Conserved strings in an Ising model with transverse fields on some sites on a sawtooth ring of three triangles

Each site has a spin ½ with Pauli matrices X, Y, Z, and a string is a product of these. Find the lowest eigenvalue E₀, and the next, of
  (a) H = −3Z₁Z₂ − 4Z₁Z₃ − 4Z₁Z₅ − 4Z₁Z₆ − 4Z₂Z₃ − 4Z₃Z₄ − 3Z₃Z₅ − 3Z₄Z₅ − 4Z₅Z₆ − X₂ − 2X₅
  (b) H = −Z₁Z₂ − 4Z₁Z₃ − 4Z₁Z₅ − Z₁Z₆ − Z₂Z₃ − Z₃Z₄ − 4Z₃Z₅ − Z₄Z₅ − Z₅Z₆ − 3X₂ − X₄
  (c) H = Z₁Z₂ + Z₁Z₃ + Z₁Z₅ + Z₁Z₆ + Z₂Z₃ + Z₃Z₄ + Z₃Z₅ + Z₄Z₅ + Z₅Z₆ − 2X₅

Lower bounds are rounded down. Percentages come from the rounded numbers as printed.

(a) A sum Σ aP of mutually anticommuting strings squares to Σ a², so it is at least −√(Σ a²). Splitting the terms into such groups,
  −X₂ − 4Z₂Z₃ ≥ −√(1 + 16) = −√17
  −2X₅ − 4Z₁Z₅ ≥ −√(4 + 16) = −2√5
  −3Z₁Z₂ − 4Z₁Z₃ − 4Z₃Z₄ − 3Z₃Z₅ − 3Z₄Z₅ − 4Z₁Z₆ − 4Z₅Z₆ ≥ −25 (term by term)
and E₀ ≥ −25 − 2√5 − √17 ≥ −33.5953.

The independent strings q₁ = Z₁Z₃, q₂ = Z₁Z₄ and q₃ = Z₁Z₆ commute with each other and with every term, so each can be set to ±1. Since Z₂Z₃ = q₁·Z₁Z₂, Z₃Z₅ = q₁·Z₁Z₅, Z₄Z₅ = q₂·Z₁Z₅, Z₅Z₆ = q₃·Z₁Z₅, Z₁Z₃ = q₁, Z₁Z₆ = q₃, Z₃Z₄ = q₁q₂,
  H = −4q₁ − 4q₃ − 4q₁q₂ + (−3 − 4q₁)Z₁Z₂ − X₂ + (−4 − 3q₁ − 3q₂ − 4q₃)Z₁Z₅ − 2X₅.
Here Z₁Z₂ and X₂ anticommute, and Z₁Z₅ and X₅ anticommute, while the two groups commute. In a sector both groups and their product are traceless, so each gives a square root with either sign.

Each row is a sector. Its lowest level is the constant, if any, minus the length of each vector of coefficients.
q₁ q₂ q₃ | constant | coefficients of Z₁Z₂, X₂ | coefficients of Z₁Z₅, X₅ | lowest level
+ + + | −12 | (−7, −1) | (−14, −2) | −12 − 15√2 ≈ −33.213
+ + − | −4 | (−7, −1) | (−6, −2) | −4 − 5√2 − 2√10 ≈ −17.396
+ − + | −4 | (−7, −1) | (−8, −2) | −4 − 5√2 − 2√17 ≈ −19.317
+ − − | 4 | (−7, −1) | (0, −2) | 2 − 5√2 ≈ −5.071
− + + | 4 | (1, −1) | (−8, −2) | 4 − √2 − 2√17 ≈ −5.660
− + − | 12 | (1, −1) | (0, −2) | 10 − √2 ≈ 8.586
− − + | −4 | (1, −1) | (−2, −2) | −4 − 3√2 ≈ −8.243
− − − | 4 | (1, −1) | (6, −2) | 4 − √2 − 2√10 ≈ −3.739

Each choice of the q's and of the roots' signs holds two states. So E₀ = −12 − 15√2 ≈ −33.2132, with two states. The next level is −4 − 5√2 − 2√17, and the gap is 8 + 10√2 − 2√17 ≈ 13.8959. The first bound was 1.2% too low.

(b) Grouping the terms,
  −3X₂ − Z₁Z₂ ≥ −√(9 + 1) = −√10
  −X₄ − Z₃Z₄ ≥ −√(1 + 1) = −√2
  −4Z₁Z₃ − Z₂Z₃ − 4Z₁Z₅ − 4Z₃Z₅ − Z₄Z₅ − Z₁Z₆ − Z₅Z₆ ≥ −16 (term by term)
and E₀ ≥ −16 − √2 − √10 ≥ −20.5765.

The independent strings q₁ = Z₁Z₃, q₂ = Z₁Z₅ and q₃ = Z₁Z₆ commute with each other and with every term, so each can be set to ±1. Since Z₂Z₃ = q₁·Z₁Z₂, Z₄Z₅ = q₁q₂·Z₃Z₄, Z₁Z₃ = q₁, Z₁Z₅ = q₂, Z₁Z₆ = q₃, Z₃Z₅ = q₁q₂, Z₅Z₆ = q₂q₃,
  H = −4q₁ − 4q₂ − q₃ − 4q₁q₂ − q₂q₃ + (−1 − q₁)Z₁Z₂ − 3X₂ + (−1 − q₁q₂)Z₃Z₄ − X₄.
Here Z₁Z₂ and X₂ anticommute, and Z₃Z₄ and X₄ anticommute, while the two groups commute. In a sector both groups and their product are traceless, so each gives a square root with either sign.

q₁ q₂ q₃ | constant | coefficients of Z₁Z₂, X₂ | coefficients of Z₃Z₄, X₄ | lowest level
+ + + | −14 | (−2, −3) | (−2, −1) | −14 − √5 − √13 ≈ −19.842
+ + − | −10 | (−2, −3) | (−2, −1) | −10 − √5 − √13 ≈ −15.842
+ − + | 4 | (−2, −3) | (0, −1) | 3 − √13 ≈ −0.606
+ − − | 4 | (−2, −3) | (0, −1) | 3 − √13 ≈ −0.606
− + + | 2 | (0, −3) | (0, −1) | −2
− + − | 6 | (0, −3) | (0, −1) | 2
− − + | 4 | (0, −3) | (−2, −1) | 1 − √5 ≈ −1.236
− − − | 4 | (0, −3) | (−2, −1) | 1 − √5 ≈ −1.236

Each choice of the q's and of the roots' signs holds two states. So E₀ = −14 − √5 − √13 ≈ −19.8416, with two states. The next level is −10 − √5 − √13, and the gap is 4. The first bound was 3.7% too low.

(c) Grouping the terms,
  −2X₅ + Z₁Z₅ ≥ −√(4 + 1) = −√5
  Z₁Z₂ + Z₁Z₃ + Z₂Z₃ + Z₃Z₄ + Z₃Z₅ + Z₄Z₅ + Z₁Z₆ + Z₅Z₆ ≥ −8 (term by term)
and E₀ ≥ −8 − √5 ≥ −10.2361.

The independent strings q₁ = Z₁Z₂, q₂ = Z₁Z₃, q₃ = Z₁Z₄ and q₄ = Z₁Z₆ commute with each other and with every term, so each can be set to ±1. Since Z₃Z₅ = q₂·Z₁Z₅, Z₄Z₅ = q₃·Z₁Z₅, Z₅Z₆ = q₄·Z₁Z₅, Z₁Z₂ = q₁, Z₁Z₃ = q₂, Z₁Z₆ = q₄, Z₂Z₃ = q₁q₂, Z₃Z₄ = q₂q₃,
  H = q₁ + q₂ + q₄ + q₁q₂ + q₂q₃ + (1 + q₂ + q₃ + q₄)Z₁Z₅ − 2X₅.
Here Z₁Z₅ and X₅ anticommute. In a sector their sum is traceless, and gives a square root with either sign.

q₁ q₂ q₃ q₄ | constant | coefficients of Z₁Z₅, X₅ | lowest level
+ + + + | 5 | (4, −2) | 5 − 2√5 ≈ 0.528
+ + + − | 3 | (2, −2) | 3 − 2√2 ≈ 0.172
+ + − + | 3 | (2, −2) | 3 − 2√2 ≈ 0.172
+ + − − | 1 | (0, −2) | −1
+ − + + | −1 | (2, −2) | −1 − 2√2 ≈ −3.828
+ − + − | −3 | (0, −2) | −5
+ − − + | 1 | (0, −2) | −1
+ − − − | −1 | (−2, −2) | −1 − 2√2 ≈ −3.828
− + + + | 1 | (4, −2) | 1 − 2√5 ≈ −3.472
− + + − | −1 | (2, −2) | −1 − 2√2 ≈ −3.828
− + − + | −1 | (2, −2) | −1 − 2√2 ≈ −3.828
− + − − | −3 | (0, −2) | −5
− − + + | −1 | (2, −2) | −1 − 2√2 ≈ −3.828
− − + − | −3 | (0, −2) | −5
− − − + | 1 | (0, −2) | −1
− − − − | −1 | (−2, −2) | −1 − 2√2 ≈ −3.828

Each choice of the q's and of the roots' signs holds two states. So E₀ = −5, with six states. The next level is −1 − 2√2, and the gap is 4 − 2√2 ≈ 1.1716. The first bound was 105% too low.